A bound from hypervirial identities for a quadratic-plus-quartic potential in three dimensions

(a) A particle in three dimensions has H = −∇² + V with V = 4r⁴ − r² (ħ²/2m = 1). E₀ is its lowest energy with angular momentum ℓ = 1. Bound E₀ from below using only the relations between the moments of an eigenstate.
(b) As in (a), with ℓ = 2.
(c) As in (a), with ℓ = 3.

Bounds are rounded outwards (lower ones down, upper ones up). Gaps and percentages come from the rounded numbers as printed.

(a) Writing ψ = rYf(r), with Y a spherical harmonic, makes f a radial function in 5 dimensions, with ∇²f = f″ + 4f′/r and weight r⁴.

In an eigenstate the commutator of H with rⁿ⁺¹ d/dr averages to zero. Eliminating f′² by the equation of motion leaves E⟨rⁿ⟩ = ⟨rⁿV + rⁿ⁺¹V′/(2n + 2)⟩ − (n(n − 3)(n + 3)/(4(n + 1)))⟨rⁿ⁻²⟩. A combination of these reads E⟨w⟩ = ⟨wU⟩, and if its weight w(r) is positive then E ≥ inf U.

Here
  n = 2: E⟨r²⟩ = ⟨20r⁶/3 − 4r⁴/3 + 5/6⟩
The weight w = r² gives wU = 20r⁶/3 − 4r⁴/3 + 5/6, and
  r²(U − 5/2) = 20r⁶/3 − 4r⁴/3 − 5r²/2 + 5/6 = (r² − 1/2)²(20r²/3 + 5/4) + (49/12)(r² − 5/14)² ≥ 0
so E₀ ≥ 5/2 = 2.5.

Add
  n = 4: E⟨r⁴⟩ = ⟨28r⁸/5 − 6r⁶/5 − 7r²/5⟩
  n = 6: E⟨r⁶⟩ = ⟨36r¹⁰/7 − 8r⁸/7 − 81r⁴/14⟩
The weight w = r⁶ − 5r⁴/2 + 2r² = r²(r² − 5/4)² + 7r²/16 gives wU = 36r¹⁰/7 − 106r⁸/7 + 49r⁶/3 − 355r⁴/42 + 7r²/2 + 5/3, and
  r²(2r⁴ − 5r² + 4)(U − 5) = 72r¹⁰/7 − 212r⁸/7 + 68r⁶/3 + 170r⁴/21 − 13r² + 10/3 = (r² − 1/2)²[(r² − 3/2)²(72r²/7 + 41/12) + (625/84)(r² − 43/50)²] + r²/6 + 1/28 ≥ 0
so E₀ ≥ 5.

Upper bound. The mean energy of any trial state is at least E₀. The state f = e^(−ar²/2) has ⟨rⁿ⁺²⟩/⟨rⁿ⟩ = (n + 5)/(2a), and kinetic energy 5a/2. So ⟨H⟩ = 5a/2 + 35/a² − 5/(2a), which has a minimum near a = 2.93, and a = 3 gives E₀ ≤ 15/2 + 35/9 − 5/6 = 95/9 < 10.56.

So 5.00 ≤ E₀ ≤ 10.56, a gap of 53% of the height above the bottom of the well (10.5). Numerically (uncertified) E₀ ≈ 10.427. On the same scale the lower bounds 2.50 and 5.00 miss it by 75% and 52%, and the upper by 1.3%.

(b) Writing ψ = r²Yf(r), with Y a spherical harmonic, makes f a radial function in 7 dimensions, with ∇²f = f″ + 6f′/r and weight r⁶.

Eliminating f′² by the equation of motion leaves E⟨rⁿ⟩ = ⟨rⁿV + rⁿ⁺¹V′/(2n + 2)⟩ − (n(n − 5)(n + 5)/(4(n + 1)))⟨rⁿ⁻²⟩.

Here
  n = 2: E⟨r²⟩ = ⟨20r⁶/3 − 4r⁴/3 + 7/2⟩
The weight w = r² gives wU = 20r⁶/3 − 4r⁴/3 + 7/2, and
  r²(U − 64/9) = 20r⁶/3 − 4r⁴/3 − 64r²/9 + 7/2 = (r² − 2/3)²(20r²/3 + 68/9) + 23/162 ≥ 0
so E₀ ≥ 64/9 > 7.1.

Add
  n = 4: E⟨r⁴⟩ = ⟨28r⁸/5 − 6r⁶/5 + 9r²/5⟩
  n = 6: E⟨r⁶⟩ = ⟨36r¹⁰/7 − 8r⁸/7 − 33r⁴/14⟩
The weight w = r⁶ − 3r⁴ + 5r²/2 = r²(r² − 3/2)² + r²/4 gives wU = 36r¹⁰/7 − 628r⁸/35 + 304r⁶/15 − 239r⁴/42 − 27r²/5 + 35/4, and
  r²(2r⁴ − 6r² + 5)(U − 91/10) = 72r¹⁰/7 − 1256r⁸/35 + 67r⁶/3 + 4538r⁴/105 − 563r²/10 + 35/2 = (r² − 7/10)²[(72/7)r²(r² − 3/2)² + (328/35)(r² − 315/164)² + 655/574] + 37r⁶/525 + 86r⁴/2625 ≥ 0
so E₀ ≥ 91/10 = 9.1.

Upper bound. The state f = e^(−ar²/2) has ⟨rⁿ⁺²⟩/⟨rⁿ⟩ = (n + 7)/(2a), and kinetic energy 7a/2. So ⟨H⟩ = 7a/2 + 63/a² − 7/(2a), which has a minimum near a = 3.20, and a = 10/3 gives E₀ ≤ 35/3 + 567/100 − 21/20 = 2443/150 < 16.3.

So 9.1 ≤ E₀ ≤ 16.3, a gap of 44% of the height above the bottom of the well (16.2). Numerically (uncertified) E₀ ≈ 16.12. On the same scale the lower bounds 7.1 and 9.1 miss it by 56% and 43%, and the upper by 1.1%.

(c) Writing ψ = r³Yf(r), with Y a spherical harmonic, makes f a radial function in 9 dimensions, with ∇²f = f″ + 8f′/r and weight r⁸.

Eliminating f′² by the equation of motion leaves E⟨rⁿ⟩ = ⟨rⁿV + rⁿ⁺¹V′/(2n + 2)⟩ − (n(n − 7)(n + 7)/(4(n + 1)))⟨rⁿ⁻²⟩.

Here
  n = 2: E⟨r²⟩ = ⟨20r⁶/3 − 4r⁴/3 + 15/2⟩
The weight w = r² gives wU = 20r⁶/3 − 4r⁴/3 + 15/2, and
  r²(U − 12) = 20r⁶/3 − 4r⁴/3 − 12r² + 15/2 = (20/3)r²(r² − 1)² + 12(r² − 7/9)² + 13/54 ≥ 0
so E₀ ≥ 12.

Upper bound. Take f = φ = r e^(−2r²), so that f′/φ = 1/r − 4r. Averaging over the normalized φ², ⟨rⁿ⁺²⟩/⟨rⁿ⟩ = (n + 11)/8, so ⟨1/r²⟩ = 8/9, ⟨r²⟩ = 11/8 and ⟨r⁴⟩ = 143/64. Then
  kinetic = ⟨16r² − 8 + 1/r²⟩ = 22 − 8 + 8/9 = 134/9
  potential = ⟨4r⁴ − r²⟩ = 143/16 − 11/8 = 121/16
and E₀ ≤ 134/9 + 121/16 = 3233/144 < 22.452.

So 12.000 ≤ E₀ ≤ 22.452, a gap of 47% of the height above the bottom of the well (22.4). Numerically (uncertified) E₀ ≈ 22.3794. On the same scale the lower bound misses it by 46%, and the upper by 0.32%.